Casimir inequalities for the spin-1 Heisenberg zigzag ladder with unequal legs

Each cell n ∈ ℤ has spins aₙ and bₙ of length 1 (ħ = 1), and

H = Σₙ [−2 (aₙ·bₙ + bₙ·aₙ₊₁) + 4 aₙ·aₙ₊₁ + 3 bₙ·bₙ₊₁].

Bound the ground-state energy per cell, e, in exact rationals by adding angular momenta.

Bounds and percentage ranges are rounded outwards (lower ends down, upper ends up), but a fraction's decimal after ≈ is rounded to the nearest. The gap and percentages come from the printed bounds.

Averaged over n, let x = ⟨aₙ·bₙ + bₙ·aₙ₊₁⟩/2, y = ⟨aₙ·aₙ₊₁⟩ and z = ⟨bₙ·bₙ₊₁⟩, so that e = −4x + 4y + 3z. A block here is two groups of spins, with one coupling inside each and one between them. The pairs in a group of total length A add up to [A(A + 1) − Σs(s + 1)]/2, and groups of lengths A ≥ B have a scalar product in [−B(A + 1), AB]. A block's lowest level, averaged over its images under the lattice's symmetries, is a linear inequality on the means, and a linear program combines these.

Single bonds give x ≤ 1, y ≥ −2 and z ≥ −2, so e ≥ −4 − 8 − 6 = −18.

Blocks of three spins:
- With b₁ + b₂ of length 0, 1 or 2, −a₂·(b₁ + b₂) + b₁·b₂ is at least 0 − 2 = −2, −1 − 1 = −2 or −2 + 1 = −1, so −2x + z ≥ −2 (the last optimum had −4).
- a₂·(a₁ + a₃) ≥ −1×(2 + 1), so y ≥ −3/2 (was −2).
- b₂·(b₁ + b₃) ≥ −1×(2 + 1), so z ≥ −3/2 (was −2).
Then e = 2(−2x + z) + 4y + z ≥ −4 − 6 − 3/2 = −23/2 = −11.5. An optimal point is x = 1/4, y = −3/2, z = −3/2. Such blocks of four, five or six gain nothing in x, y and z alone.

Bring in the uncoupled p = ⟨aₙ·bₙ₊₁ + bₙ·aₙ₊₂⟩/2, q = ⟨aₙ·aₙ₊₂⟩, r = ⟨bₙ·bₙ₊₂⟩ and t = ⟨aₙ·bₙ₊₂ + bₙ·aₙ₊₃⟩/2, which must cancel in the end:
- Of the 12 choices of length for b₁ + b₂ + b₃ and a₁ + a₂, −3 (a₁ + a₂)·(b₁ + b₂ + b₃) + 2 (b₁·b₂ + b₁·b₃ + b₂·b₃) + 2 a₁·a₂ is least at (0, 0), (2, 2) and (3, 2), the first giving 0 − 6 − 4 = −10, so −9x + 2y + 4z − 6p + 2r − 3t ≥ −10.
- With a₁ + a₂ + b₃ of length 0, 1, 2 or 3, −2 b₁·(a₁ + a₂ + b₃) + a₁·a₂ + a₁·b₃ + a₂·b₃ is at least 0 − 3 = −3, −2 − 2 = −4, −4 + 0 = −4 or −6 + 3 = −3, so −4x + y + p − 2r + t ≥ −4.
- With a₁ + b₂ + b₃ of length 0, 1, 2 or 3, −2 a₃·(a₁ + b₂ + b₃) + a₁·b₂ + a₁·b₃ + b₂·b₃ is at least 0 − 3 = −3, −2 − 2 = −4, −4 + 0 = −4 or −6 + 3 = −3, so −4x + z + p − 2q + t ≥ −4.
- With a₁ + a₃ of length 0, 1 or 2, 2 a₂·(a₁ + a₃) + a₁·a₃ is at least 0 − 2 = −2, −4 − 1 = −5 or −6 + 1 = −5, so 4y + q ≥ −5.
- With b₁ + b₂ + a₃ + b₃ of length 0, 1, 2, 3 or 4, −2 a₁·(b₁ + b₂ + a₃ + b₃) + b₁·b₂ + b₁·a₃ + b₁·b₃ + b₂·a₃ + b₂·b₃ + a₃·b₃ is at least −4, −5, −5, −4 or −2, so 2z − p − 2q + r − 2t ≥ −5.
- With b₁ + b₃ of length 0, 1 or 2, 2 b₂·(b₁ + b₃) + b₁·b₃ is at least 0 − 2 = −2, −4 − 1 = −5 or −6 + 1 = −5, so 4z + r ≥ −5.
Then e = (10/149)(−9x + 2y + 4z − 6p + 2r − 3t) + (384/1043)(−4x + y + p − 2r + t) + (73/149)(−2x + z) + (246/1043)(−4x + z + p − 2q + t) + (912/1043)(4y + q) + (30/149)(2z − p − 2q + r − 2t) + (418/1043)(4z + r) ≥ −100/149 − 1536/1043 − 146/149 − 984/1043 − 4560/1043 − 150/149 − 2090/1043 = −1706/149 ≈ −11.4497. An optimal point is x = 38/149, y = −222/149, z = −222/149, p = −30/149, q = 143/149, r = 143/149, t = 94/149.

All two-group blocks of up to six among seven consecutive spins (ordered a₁, b₁, a₂, …), with 9 unknowns, give e ≥ −1568/137 ≈ −11.4453 from 8 inequalities, a separate certificate that is not printed. The uncoupled p, q, r and t were picked with hindsight, by trying subsets of the means in this program's certificate.

From above, take products of blocks in which two groups at full length are coupled to their least total spin. The projection theorem gives the moments, and a bond between blocks has their product. Periods of 1, 2, 3 and 4 cells were searched.
- Single spins, repeated every two cells: point a₁, b₁ up and a₂, b₂ down. Then x = (2×1 − 2×1)/4 = 0, y = −1 and z = −1, so e ≤ −7.
- Pairs: nothing lower was found.
- Up to four spins, repeated every four cells: couple a₂ + a₄ (spin 2) with a₃ to total spin 1, pointing down, so that, for example, ⟨a₂·a₃⟩ = −3/2, ⟨aᶻ₂⟩ = −3/4 and ⟨aᶻ₃⟩ = 1/2; likewise b₂ + b₄ with b₃, pointing down; point a₁, b₁ up. Then x = (1 + 2×9/16 + 1/4 − 2×3/4 − 2×3/8)/8 = 1/64, y = (−2×3/4 − 2×3/2)/4 = −9/8 and z = (−2×3/4 − 2×3/2)/4 = −9/8, so e ≤ −127/16 = −7.9375.

Numerically, locally translation-invariant density matrices on 7 spins certify e ≥ −10.559 (0.7 s for the best cluster tried), and a matrix-product state of bond dimension 32 certifies e ≤ −9.968 (1 s). The gap between the rational bounds −1568/137 (from all two-group blocks) and −127/16 is 3.51, about 35% of |e| ≈ 9.968. By the numerical bounds, the rational lower bound's own error is 25 to 43% of that gap.

The matrix-product state has x = 0.0844, y = −1.3769, z = −1.3744, p = −0.2085, q = 0.7001, r = 0.6893 and t = 0.2222 (uncertified). Its excess over −1706/149, which includes its own error, is the sum of each inequality's slack times its multiplier:

inequality | slack | multiplier | product
−9x + 2y + 4z − 6p + 2r − 3t ≥ −10 | 2.9520 | 10/149 | 0.1981
−4x + y + p − 2r + t ≥ −4 | 0.9206 | 384/1043 | 0.3389
−2x + z ≥ −2 | 0.4568 | 73/149 | 0.2238
−4x + z + p − 2q + t ≥ −4 | 0.9015 | 246/1043 | 0.2126
4y + q ≥ −5 | 0.1925 | 912/1043 | 0.1683
2z − p − 2q + r − 2t ≥ −5 | 1.3044 | 30/149 | 0.2626
4z + r ≥ −5 | 0.1917 | 418/1043 | 0.0768

These products, from the rounded means, add up to 1.4811.